Electrons at fillings 1/6, 2/7 and 3/7 of the lowest Landau level, with Yukawa repulsion

Spin-polarized electrons on the infinite plane are confined to the lowest Landau level, with ν particles per flux quantum. Lengths are in magnetic lengths ℓ, and energies in e²/ℓ. The pair potential is v(r) = exp(−1.5r)/r, with transform v̂(k) = 2π/√(k² + 2.25). We bound ε, the least interaction energy per particle less the uniform mean field, in this projected model.

Bounds are rounded outwards: lower ones and their terms down, and upper ones (the trial states' energies) up. Gaps and percentages come from the printed numbers.

The guiding centres Rⱼ have a structure factor s = ⟨|Σⱼ exp(ik·Rⱼ)|²⟩/N ≥ 0, averaged over angles and without the mean density's peak. Write x = k² and [f] = ∫s f exp(−x/2) dx. A particle has on average aₘ = 2ν − 2(−1)ᵐ + [Lₘ] ≥ 0 partners of relative angular momentum m, with Laguerre's Lₘ(x). The statistics make aₘ = 0 for even m. With U = v̂/(4π), ε = ε₀ + [U]/2, where ε₀ = −½∫U exp(−x/2) dx = −0.2579079, rounded down. Since s ≥ 0, any W ≤ U has [W] ≤ [U]. A certificate is a W whose moment the constraints bound from below. Interval arithmetic proves each inequality for all x > 0.

Those are the pair constraints. For three-fermion operators O, ⟨O†O + OO†⟩ ≥ 0 gives matrix conditions on the same unknowns. T2 is for a pair with odd m and a hole with angular momentum j about it, up to some m + j. Its diagonal is aₘ/4 + [ψ] ≥ 1, where ψ = 2(i!/(i + l)!) xˡ Lᵢ⁽ˡ⁾(x)² exp(−x/2), i = min(m, j) and l = |m − j|. T1 is for three particles, up to some total angular momentum, and starts with 3a₁ + a₃ ≥ 16 − 16/(3ν).

ν = 1/6. Use T2 for m = 3 and j = 5, with ψ = (1/10)x²(10 − 10x + (5/2)x² − (1/6)x³)² exp(−x/2).
W = 0.2804L₀ + 0.0313L₁ + 0.0065L₂ + 0.001525L₃ + 0.0005ψ = 0.319725 − 0.048875x + 0.011075x²/2 − 0.001525x³/6 + 0.0005ψ ≤ U

x | 0.5 | 1 | 1.6 | 4 | 7.3 | 10 | 14
U | 0.3015 | 0.2774 | 0.2548 | 0.2000 | 0.1618 | 0.1429 | 0.1240
W | 0.2969 | 0.2763 | 0.2547 | 0.1966 | 0.1612 | 0.1321 | 0.1081

So [W] = 0.50865 − 0.63945ν + 0.0313a₁ + 0.0014a₃ + 0.0005(a₃/4 + [ψ] − 1), and ε ≥ −0.2579079 + 0.2010375 = −0.0568704.

ν = 2/7.
W = 0.2773L₀ + 0.029L₁ + 0.0055L₂ + 0.0011L₃ = 0.3129 − 0.0433x + 0.0088x²/2 − 0.0011x³/6 ≤ U

x | 0.5 | 1 | 2.2 | 4 | 8.5 | 15
U | 0.3015 | 0.2774 | 0.2370 | 0.2000 | 0.1525 | 0.1204
W | 0.2923 | 0.2738 | 0.2370 | 0.1984 | 0.1502 | 0.0347

So [W] = 0.5054 − 0.6258ν + 0.029a₁ + 0.0011a₃, and ε ≥ −0.257908 + 0.163300 = −0.094608.

ν = 3/7.
W = 0.2756L₀ + 0.028L₁ + 0.0053L₂ + 0.0012L₃ = 0.3101 − 0.0422x + 0.0089x²/2 − 0.0012x³/6 ≤ U

x | 0.5 | 1 | 2 | 2.9 | 4 | 6.4 | 10 | 15
U | 0.3015 | 0.2774 | 0.2425 | 0.2203 | 0.2000 | 0.1700 | 0.1429 | 0.1204
W | 0.2901 | 0.2722 | 0.2419 | 0.2203 | 0.1997 | 0.1699 | 0.1331 | 0.0034

So [W] ≥ 0.24186 + 0.0244a₁ + 0.0012(3a₁ + a₃ − 32/9), and ε ≥ −0.25791 + 0.12093 = −0.13698.

Upper bounds come from Hartree–Fock states. Uniform occupation gives νε₀, and each density wave adds its direct energy less its exchange. Laughlin's 1/p state has aₘ = 0 for m < p, so its energy is at most the largest that the constraints then allow. Each crystal starts as named and is iterated towards self-consistency, which changes its pattern where marked. One crystal that converged poorly is left out.

State | ν = 1/6 | ν = 2/7 | ν = 3/7
uniform occupation | −0.042984 | −0.07368 | −0.1105
stripes | −0.053037 (period 4.3) | −0.08689 (period 3.9) | −0.1234 (period 3.7)
triangular Wigner crystal | −0.055241 | −0.09087 | −0.1261
Laughlin fluid | −0.054307 (1/5 with quasiholes) | −0.08963 (1/3 with quasiholes) | –
triangular crystal of 2-particle bubbles | – | −0.08779 (relaxed to a honeycomb) | −0.1199
domains of Laughlin's 1/3 and 2/3 | – | – | −0.1217

Optimized lower bounds follow, first from the pair constraints up to a given m, and last with one group of them left out.

Constraints | ν = 1/6 | ν = 2/7 | ν = 3/7 | Time
s ≥ 0 alone | −0.257908 | −0.25791 | −0.2580 | –
m ≤ 1 | −0.064684 | −0.09899 | −0.1388 | 0.03 s
m ≤ 3 | −0.056704 | −0.09443 | −0.1380 | 0.03 s
m ≤ 5 | −0.055673 | −0.09426 | −0.1374 | 0.03 s
m ≤ 7 | −0.055509 | −0.09420 | −0.1374 | 0.04 s
m ≤ 11 | −0.055489 | −0.09417 | −0.1373 | 0.05 s
m ≤ 15 | −0.055486 | −0.09415 | −0.1373 | 0.07 s
m ≤ 19 | −0.055484 | −0.09415 | −0.1373 | 0.08 s
pairs and T1 to 15 | −0.055484 | −0.09415 | −0.1368 | 0.1 s
pairs and T2 to 4 | −0.055484 | −0.09415 | −0.1372 | 0.08 s
pairs and T2 to 10 | −0.055482 | −0.09362 | −0.1336 | 0.2 s
pairs and T1 to 15 and T2 to 16 | −0.055477 | −0.09352 | −0.1334 | 0.7 s
m ≤ 19 without the statistics' zeros | −0.055486 | −0.09422 | −0.1377 | –
m ≤ 19 without aₘ ≥ 0 | −0.088157 | −0.11241 | −0.1416 | –

With gaps relative to the best trial state's gain over uniform occupation:
At ν = 1/6, −0.055477 ≤ ε ≤ −0.055241 (1.9%); T1 and T2 close 2.9% of the gap that pairs leave.
At ν = 2/7, −0.09352 ≤ ε ≤ −0.09087 (15%); T1 and T2 close 19% of the gap that pairs leave.
At ν = 3/7, −0.1334 ≤ ε ≤ −0.1261 (47%); T1 and T2 close 35% of the gap that pairs leave.

The first amplitudes at the relaxations' optima are uncertified, and 0 means under 0.0005.

m | 1 | 3 | 5 | 7
pseudopotential Vₘ | 0.0337 | 0.00313 | 0.000598 | 0.000157
ν = 1/6: aₘ with pair constraints | 0 | 0 | 0 | 0
with T1 and T2 | 0 | 0 | 0 | 0
in the best trial state | 0.002 | 0.05 | 0.29 | 0.81
ν = 2/7: aₘ with pair constraints | 0 | 0 | 2.73 | 3.58
with T1 and T2 | 0 | 0.47 | 2.81 | 1.50
in the best trial state | 0.13 | 0.90 | 1.80 | 1.74
ν = 3/7: aₘ with pair constraints | 0 | 2.89 | 3.65 | 0
with T1 and T2 | 0.24 | 3.08 | 1.79 | 0.83
in the best trial state | 0.74 | 2.22 | 2.07 | 1.27